H at 4 bohr from a hard wall, in an electric field of 0.0004, m = 2: a lower bound from the local energy, built term by term

An electron moves at distance r from a nucleus of charge 1 fixed at the origin. An electric field of 0.0004 is parallel to z. A hard wall confines it to z ≥ −4. E is the lowest level with angular momentum 2 about the z axis. In atomic units
  H = −∇²/2 + V, with V = z/2500 − 1/r.
A large variational calculation gives E ≈ −0.0423948 (computed). The task is to prove a lower bound without a basis set.

The configurations are |z| ≤ r with z ≥ −4. The lowest state is unique and has no nodes beyond those that its symmetry forces, so it is χ times a function of r and z, where χ = (x + iy)². As ∇²χ = 0, ∇²(χf) = χΔf, where Δf = ∇²f + 2∇χ·∇f/χ. Then
  |∇r|² = 1, |∇z|² = 1, ∇r·∇z = z/r, Δr = 6/r, Δz = 0.

The local energy of φ = χ exp(−S) is
  W = Hφ/φ = V + ΔS/2 − |∇S|²/2.
For any state ψ of this form, integration by parts gives ⟨ψ|H − W|ψ⟩ = ∫|∇ψ − ψ∇φ/φ|²/2 ≥ 0, so E ≥ inf W (Barta's inequality). Here S must be finite inside the region. It may have cusps, but no kink across a surface, which would add a delta function to W. W is concave in the coefficients of S, so optimizing them is a convex problem with one constraint for each configuration, and only a few constraints are active. Adding a multiple of f to S changes W at the rate Δf/2 − ∇S·∇f. It can raise the best bound by at most its coefficient times the sum of these rates, weighted by the active constraints' Lagrange multipliers. Limits are for ε → 0⁺. Where W diverges, the constraint is that its leading coefficient is not negative, and the rates are those of that coefficient. The rates use the printed coefficients. Multipliers and optimized values are only computed. The multipliers add up to 1, apart from those where W diverges, and negligible ones are left out. “Proved” means that W ≥ the bound, with its denominators cleared, was verified rigorously for all configurations by Bernstein subdivision. Proved bounds are rounded down, and the gaps and their percentages come from the bounds and E as printed.

Start with S = αr + βz + γ ln(4 + z), for which
  W = (3α − 1)/r − α²/2 + z/2500 − γ/(2(4 + z)²) − (β + γ/(4 + z))²/2 − αz(β + γ/(4 + z))/r.
With γ = −0.1, β = 0.015 and α = 0.336, E ≥ −0.0543 is proved, which leaves a gap of 0.012 to the computed E.
At the optimum, the active constraints are:
  (1) r = 1/ε + 3, z = 3 (far away, at 90° to +z): W → −α²/2 − β²/2 − βγ/7 − γ²/98 − γ/98 + 3/2500, multiplier 0.62
  (2) r = 9.4, z = 9.4 (along +z): multiplier 0.2
  (3) r = 1.9, z = −1.9 (along −z): multiplier 0.18
Constraint (1) lies on r = 1/ε + z, where
  W → −α²/2 + z/2500 − γ/(2(4 + z)²) − (β + γ/(4 + z))²/2.

Each new term comes from a scan of simple ones, with constants sized from the variational wave function. Every candidate in turn is added, with all the coefficients roughly optimized, and one is picked by how much of the gap it closes, with a penalty for a long Δf. The other candidates shown are sampled afterwards, favouring those that gain, but leaving out any that beat it or nearly tie. Pairs of the candidates shown are tried too, though some may be skipped. A pair is kept only if it looks clearly better than those tried that include the term picked and have no tiny coefficient. The search also tries dropping a term that it added earlier, or changing any constant in it. These tries are reported only when they are adopted.

Round 1. About 50 candidates are tried for a term δf, including these:
  f = r²/(10 + r), Δf = 14/(10 + r) − 10r/(10 + r)² + 2r²/(10 + r)³.
  f = 1/(5 + r + z), Δf = −6/(r(5 + r + z)²) + 4/(5 + r + z)³ + 4z/(r(5 + r + z)³).
  f = 1/(20 + r − z), Δf = −6/(r(20 + r − z)²) + 4/(20 + r − z)³ − 4z/(r(20 + r − z)³).
  f = 1/(10 + r − z), Δf = −6/(r(10 + r − z)²) + 4/(10 + r − z)³ − 4z/(r(10 + r − z)³).
With all the coefficients optimized again:
  f | rates at (1), (2), (3) | weighted sum | best δ | bound
  r²/(10 + r) | −0.34, −0.0042, 0.41 | −0.14 | −0.14 | −0.0497
  1/(5 + r + z) | 0, 0.00095, −0.063 | −0.011 | −4.9 | −0.0448
  1/(20 + r − z) | 0, −0.00080, −0.0012 | −0.00038 | −5.6 | −0.0534
  1/(10 + r − z) | 0, −0.0032, −0.0029 | −0.0012 | −1.6 | −0.0535
Keep 1/(5 + r + z), so that S = αr + βz + γ ln(4 + z) + δ/(5 + r + z).
With δ = −5, γ = −0.77, β = 0.0287 and α = 0.31, E ≥ −0.045 is proved, which leaves a gap of 0.0026.
At the optimum, the active constraints are:
  (1) r = 7.9, z = −0.7 (at 95° to +z): multiplier 0.6
  (2) r = 10.6, z = 10.6 (along +z): multiplier 0.4
Constraint (2) lies on r = z, where
  W = (3α − 1)/z + z/2500 − γ/(2(4 + z)²) − 3δ/(z(5 + 2z)²) + 4δ/(5 + 2z)³ − (α + β + γ/(4 + z) − 2δ/(5 + 2z)²)²/2.

Round 2. About 50 candidates are tried for a term ηf, including these:
  f = z²/r, Δf = 2/r − 8z²/r³.
  f = z²/(3 + r), Δf = 2/(3 + r) − 10z²/(r(3 + r)²) + 2z²/(3 + r)³.
  f = ln(3 + r), Δf = 6/(r(3 + r)) − 1/(3 + r)².
  f = ln(300 + r² − z²), Δf = 12/(300 + r² − z²) − 4r²/(300 + r² − z²)² + 4z²/(300 + r² − z²)².
  f = z/(50 + r²), Δf = 8r²z/(50 + r²)³ − 18z/(50 + r²)².
  f = z/(3 + r)², Δf = 6z/(3 + r)⁴ − 16z/(r(3 + r)³).
  f = ln(100 + z²), Δf = 2/(100 + z²) − 4z²/(100 + z²)².
With all the coefficients optimized again:
  f | rates at (1), (2) | weighted sum | best η | bound
  z²/r | 0.090, −0.58 | −0.18 | −0.0052 | −0.04414
  z²/(3 + r) | 0.065, −0.45 | −0.14 | −0.0067 | −0.04414
  ln(3 + r) | −0.0023, −0.0040 | −0.0030 | −0.064 | −0.04467
  ln(300 + r² − z²) | 0.00075, 0.02 | 0.0085 | 0.22 | −0.04392
  z/(50 + r²) | 0.0019, −0.0018 | 0.00042 | 0.19 | −0.04478
  z/(3 + r)² | 0.0017, −0.0013 | 0.0005 | 0.22 | −0.04475
  ln(100 + z²) | 0.0070, −0.030 | −0.0078 | −0.076 | −0.04433
Keep ln(300 + r² − z²), so that S = αr + βz + γ ln(4 + z) + δ/(5 + r + z) + η ln(300 + r² − z²).
With η = 0.2, δ = −5, γ = −0.82, β = 0.0377 and α = 0.3, E ≥ −0.04399 is proved, which leaves a gap of 0.0016.
The search went further, but those steps are left out, as each gained little or was not proved.

In all, S = 0.3r + 0.0377z − 0.82 ln(4 + z) − 5/(5 + r + z) + 0.2 ln(300 + r² − z²)
gives E ≥ −0.04399. The gap is 13% of the first one.